Two-electron density-matrix bounds for NSiO⁻, (8e, 6o)

The model geometry is linear, with these bond lengths in Å: Si–N 1.58; Si–O 1.56. H is the Coulomb Hamiltonian of 8 electrons in the 6 natural orbitals of a ¹A₁ CASSCF/def2-SVP solution, with 11 inner orbitals (9 a₁, 1 b₁, 1 b₂) kept full. This finite model is defined by its integrals in double precision, and its lower bounds say nothing about the continuum.

Orbitals (C2v labels; main atomic weights):
1 (b₁), 2 (b₂): π(Si–O); O 2p 84%, Si 3p 15%
3 (b₁), 4 (b₂): π(Si–N); N 2p 68%, Si 3p 25%
5 (b₁), 6 (b₂): π*(Si–N, Si–O); Si 3p 56%, N 2p 32%

The determinant Φ with occupations |222200⟩ lies at −417.9616 hartree. E is H's lowest singlet eigenvalue, in millihartree (mEh) from there, and −E will be called the correlation energy. How closely does each positivity condition bound E, and what does it forbid?

Energy bounds are rounded outwards (lower ones down, upper ones up). The gaps and percentages that follow come from the printed numbers, and are rounded down where marked ≥.

⟨H⟩ is linear in the one- and two-electron density matrices (the moments), so its minimum under conditions that every state obeys is a lower bound, here certified in interval arithmetic. The minimizing moments are called the optimum. With annihilators a, occupations n = a†a and their total N, ⟨B†B⟩ ≥ 0 for any linear combination B of monomials aa (D), a†a† (Q) or a†a (G). For aaa (T1) or a†aa (T2), the three-electron terms cancel in ⟨B†B + BB†⟩ ≥ 0. The moments are spin-invariant, and obey the sum rules ⟨X(N − 8)⟩ = ⟨XS_z⟩ = 0 for X = 1 or a†a. So the 8 electrons form 10 singlet and 18 triplet pairs, and the 4 holes 3 and 3. The 201 distinct moments fill blocks of these sizes.
operators | A₁ | A₂ | B₁ | B₂
D, Q, spin 0 | 12 | 9 | 0 | 0
D, Q, spin 1 | 6 | 9 | 0 | 0
G, spin 0 | 18 | 18 | 0 | 0
G, spin 1 | 18 | 18 | 0 | 0
T1, spin 1/2 | 0 | 0 | 35 | 35
T1, spin 3/2 | 0 | 0 | 10 | 10
T2, spin 1/2 | 0 | 0 | 108 | 108
T2, spin 3/2 | 0 | 0 | 45 | 45

H couples Φ by V = 203 mEh to a function with occupations |221111⟩ that lies Δ = 960 above it, so those two alone reach about Δ/2 − √(V² + Δ²/4) = −41. Full CI (57 ¹A₁ functions) gives a state Ψ with the leading weights |222200⟩ 0.936, |221111⟩ 0.024, |220220⟩ 0.017, |222002⟩ 0.017, |220022⟩ 0.0016, |112211⟩ 0.0013 and occupations 1.997, 1.997, 1.937, 1.937, 0.066, 0.066. Ψ proves E ≤ −72.045 and is numerically exact, so a lower bound's gap to that is its own slack. Among cheaper upper bounds, CISD (25 functions) gives −68.3 and CISDT (45 functions) gives −69.6.

In the ladder, Pauli caps each spin orbital at one electron. An eigenvalue is the least value of a condition's mean square over B with coefficients of norm 1, and the last column has those below −10⁻⁵ of the next two conditions, at each optimum.
conditions | E ≥ | gap | gap over −E | seconds | eigenvalues
D | −5188 | 5115.955 | 7101% | 0.02 | Q −1.0, G −6.0
D+Pauli | −5188 | 5115.955 | 7101% | 0.03 | Q −1.0, G −6.0
DQ | −259.1 | 187.055 | 260% | 0.04 | G −0.57, T1 −0.27
DG | −85.63 | 13.585 | 19% | 0.06 | Q −0.032, T1 −0.014
DQG | −74.56 | 2.515 | 3.5% | 0.09 | T1 −0.0018, T2 −0.0029
DQG+T1 | −74.11 | 2.065 | 2.9% | 0.2 | T2 −0.0022
DQG+T2 | −72.710 | 0.665 | 0.92% | 0.6 | –
DQG+T1+T2 | −72.710 | 0.665 | 0.92% | 0.7 | –

The D+Pauli optimum violates Q, for example on orbital 2 [π(Si–O)]. For B = a†₂↑a†₂↓, B†B = (1−n₂↑)(1−n₂↓) = 1 − n₂↑ − n₂↓ + n₂↑n₂↓ has the mean 0.001 in Ψ, but −0.889 in that optimum. In all, Q closes 96% of the D+Pauli gap. Imposing this inequality alone gives E ≥ −4713, or 9.6% of the gain from Q.

The DQ optimum violates G, for example on orbitals 3, 4 [π(Si–N)] and 5, 6 [π*(Si–N, Si–O)]. Take B₁ = a†₆↑a₄↑, B₂ = a†₆↓a₄↓ and B₃ = a†₃↑a₅↑.
rounded mean of | Ψ | DQ
B₁†B₁ = n₄↑(1−n₆↑) = n₄↑ − n₄↑n₆↑ | 0.966 | 0.869
B₂†B₂ = n₄↓(1−n₆↓) = n₄↓ − n₄↓n₆↓ | 0.966 | 0.869
B₃†B₃ = (1−n₃↑)n₅↑ = n₅↑ − n₃↑n₅↑ | 0.031 | 0.128
B₁†B₂ = a†₄↑a₆↑a†₆↓a₄↓ = −a†₄↑a†₆↓a₆↑a₄↓ | 0.011 | 0.001
B₁†B₃ = a†₄↑a₆↑a†₃↑a₅↑ = a†₃↑a†₄↑a₆↑a₅↑ | 0.062 | 0.332
B₂†B₃ = a†₄↓a₆↓a†₃↑a₅↑ = a†₃↑a†₄↓a₆↓a₅↑ | 0.088 | 0.332
For B = B₁ + B₂ − 2B₃, the last column gives ⟨B†B⟩ = 0.869 + 0.869 + 4×0.128 + 2×0.001 − 4×0.332 − 4×0.332 = −0.404, against 1.478 in Ψ. In all, G closes 99% of the DQ gap. Imposing this 3×3 block alone gives E ≥ −237.2, or 12% of the gain from G. All of G on these 4 orbitals gives E ≥ −78.82, or 98% of that gain.

The DG optimum violates Q, for example on orbitals 2 [π(Si–O)] and 6 [π*(Si–N, Si–O)]. Take B₁ = a†₆↑a†₆↓ and B₂ = a†₂↑a†₂↓.
rounded mean of | Ψ | DG
B₁†B₁ = (1−n₆↑)(1−n₆↓) = 1 − n₆↑ − n₆↓ + n₆↑n₆↓ | 0.954 | 0.945
B₂†B₂ = (1−n₂↑)(1−n₂↓) = 1 − n₂↑ − n₂↓ + n₂↑n₂↓ | 0.001 | 0.000
B₁†B₂ = a₆↓a₆↑a†₂↑a†₂↓ = a†₂↑a†₂↓a₆↓a₆↑ | −0.022 | −0.067
In the last column B₂ has a mean square of about zero, which by Cauchy–Schwarz leaves no room for such a cross term. For B = B₁ + 9B₂, ⟨B†B⟩ = 0.945 + 81×0.000 − 18×0.067 = −0.261, against 0.639 in Ψ. In all, Q closes 81% of the DG gap. Imposing this 2×2 block alone gives E ≥ −85.37, or 2.3% of the gain from Q. All of Q on these 2 orbitals gives E ≥ −84.98, or 5.9% of that gain.

The DQG optimum violates T1, for example on orbitals 1 [π(Si–O)], 3, 4 [π(Si–N)] and 5, 6 [π*(Si–N, Si–O)]. Take B₁ = a₃↑a₁↓a₁↑, B₂ = a₆↑a₅↑a₄↓ and B₃ = a₅↓a₅↑a₃↑, with {B₁†, B₂} = 0 (braces are anticommutators).
rounded mean of | Ψ | DQG
{B₁†, B₁} = n₁↑n₁↓n₃↑ + (1−n₁↑)(1−n₁↓)(1−n₃↑) = 1 − n₁↑ − n₁↓ − n₃↑ + n₁↑n₁↓ + n₁↑n₃↑ + n₁↓n₃↑ | 0.9663 | 0.9634
{B₂†, B₂} = n₄↓n₅↑n₆↑ + (1−n₄↓)(1−n₅↑)(1−n₆↑) | 0.0081 | 0.0084
{B₃†, B₃} = n₃↑n₅↑n₅↓ + (1−n₃↑)(1−n₅↑)(1−n₅↓) | 0.0012 | 0.0007
{B₁†, B₃} = [n₃↑ + (1−n₃↑)]a†₁↑a†₁↓a₅↓a₅↑ = a†₁↑a†₁↓a₅↓a₅↑ | −0.0217 | −0.0243
{B₂†, B₃} = [n₅↑ + (1−n₅↑)]a†₄↓a†₆↑a₅↓a₃↑ = a†₄↓a†₆↑a₅↓a₃↑ | −0.0021 | −0.0026
For B = B₁ + 7B₂ + 24B₃, the last column gives ⟨B†B + BB†⟩ = 0.9634 + 49×0.0084 + 576×0.0007 − 48×0.0243 − 336×0.0026 = −0.2618, against 0.3072 in Ψ. In all, T1 closes 18% of the DQG gap. Imposing this 3×3 block alone gains next to nothing. All of T1 on these 5 orbitals gives E ≥ −74.36, or 44% of the gain from T1.

The DQG optimum violates T2, for example on orbitals 3, 4 [π(Si–N)] and 5, 6 [π*(Si–N, Si–O)]. Take B₁ = a†₆↓a₆↑a₅↑ and B₂ = a†₃↓a₆↑a₄↑.
rounded mean of | Ψ | DQG
{B₁†, B₁} = n₅↑n₆↑(1−n₆↓) + (1−n₅↑)(1−n₆↑)n₆↓ = n₆↓ + n₅↑n₆↑ − n₅↑n₆↓ − n₆↑n₆↓ | 0.0083 | 0.0084
{B₂†, B₂} = (1−n₃↓)n₄↑n₆↑ + n₃↓(1−n₄↑)(1−n₆↑) | 0.0006 | 0.0002
{B₁†, B₂} = [n₆↑ + (1−n₆↑)]a†₃↓a†₅↑a₆↓a₄↑ = a†₃↓a†₅↑a₆↓a₄↑ | −0.0021 | −0.0026
In the last column the cross term's size exceeds the Cauchy–Schwarz limit √(0.0084×0.0002) = 0.0013. For B = B₁ + 3B₂, ⟨B†B + BB†⟩ = 0.0084 + 9×0.0002 − 6×0.0026 = −0.0054, against 0.0011 in Ψ. In all, T2 closes 74% of the DQG gap. Imposing this 2×2 block alone gains next to nothing. All of T2 on these 4 orbitals gives E ≥ −74.19, or 20% of the gain from T2.

The DQG+T1 optimum violates T2, for example on orbitals 3, 4 [π(Si–N)] and 5, 6 [π*(Si–N, Si–O)]. Take B₁ = a†₄↓a₆↑a₃↑, B₂ = a†₄↓a₅↑a₄↑ and B₃ = a†₃↓a₅↑a₃↑.
rounded mean of | Ψ | DQG+T1
{B₁†, B₁} = n₃↑(1−n₄↓)n₆↑ + (1−n₃↑)n₄↓(1−n₆↑) = n₄↓ − n₃↑n₄↓ + n₃↑n₆↑ − n₄↓n₆↑ | 0.034661 | 0.037484
{B₂†, B₂} = n₄↑(1−n₄↓)n₅↑ + (1−n₄↑)n₄↓(1−n₅↑) | 0.015621 | 0.017471
{B₃†, B₃} = n₃↑(1−n₃↓)n₅↑ + (1−n₃↑)n₃↓(1−n₅↑) | 0.001491 | 0.001457
{B₁†, B₂} = [(1−n₄↓) + n₄↓]a†₃↑a†₆↑a₅↑a₄↑ = a†₃↑a†₆↑a₅↑a₄↑ | 0.023170 | 0.025534
{B₁†, B₃} = −[n₃↑ + (1−n₃↑)]a†₃↓a†₆↑a₅↑a₄↓ = −a†₃↓a†₆↑a₅↑a₄↓ | −0.006986 | −0.007255
{B₂†, B₃} = [n₅↑ + (1−n₅↑)]a†₃↓a†₄↑a₄↓a₃↑ = a†₃↓a†₄↑a₄↓a₃↑ | −0.004667 | −0.005030
For B = B₁ − 2B₂ − 2B₃, the last column gives ⟨B†B + BB†⟩ = 0.037484 + 4×0.017471 + 4×0.001457 − 4×0.025534 + 4×0.007255 − 8×0.005030 = −0.000160, against 0.001037 in Ψ. In all, T2 closes 68% of the DQG+T1 gap. Imposing this 3×3 block alone gains next to nothing. All of T2 on these 4 orbitals gives E ≥ −74.07, or 2.9% of the gain from T2.

The optima's moments, here and above, are uncertified. In this selection, n with no arrow counts both spins, and S is an orbital's spin.
rounded mean of | Ψ | DQG+T1+T2 | DQG+T1 | DQG | DQ
n₁, n₂ | 1.997 | 1.997 | 1.997 | 1.997 | 1.995
n₃, n₄ | 1.937 | 1.935 | 1.932 | 1.931 | 1.743
n₅, n₆ | 0.066 | 0.068 | 0.071 | 0.072 | 0.262
a†₅↑a†₅↓a₃↓a₃↑ | −0.132 | −0.134 | −0.136 | −0.140 | −0.332
a†₅↑a†₅↓a₁↓a₁↑ | −0.022 | −0.022 | −0.025 | −0.024 | −0.026
a†₆↑a†₆↓a₃↓a₃↑ | −0.017 | −0.017 | −0.016 | −0.015 | 0.001
S₃·S₅ | −0.016 | −0.016 | −0.019 | −0.018 | −0.001
S₅·S₆ | −0.007 | −0.008 | −0.007 | −0.009 | −0.001

So −72.710 ≤ E ≤ −72.045. CISD provably holds at least 68.3/74.56 ≥ 91.6% of the correlation energy by DQG, and 68.3/72.710 ≥ 93.9% by DQG+T1+T2.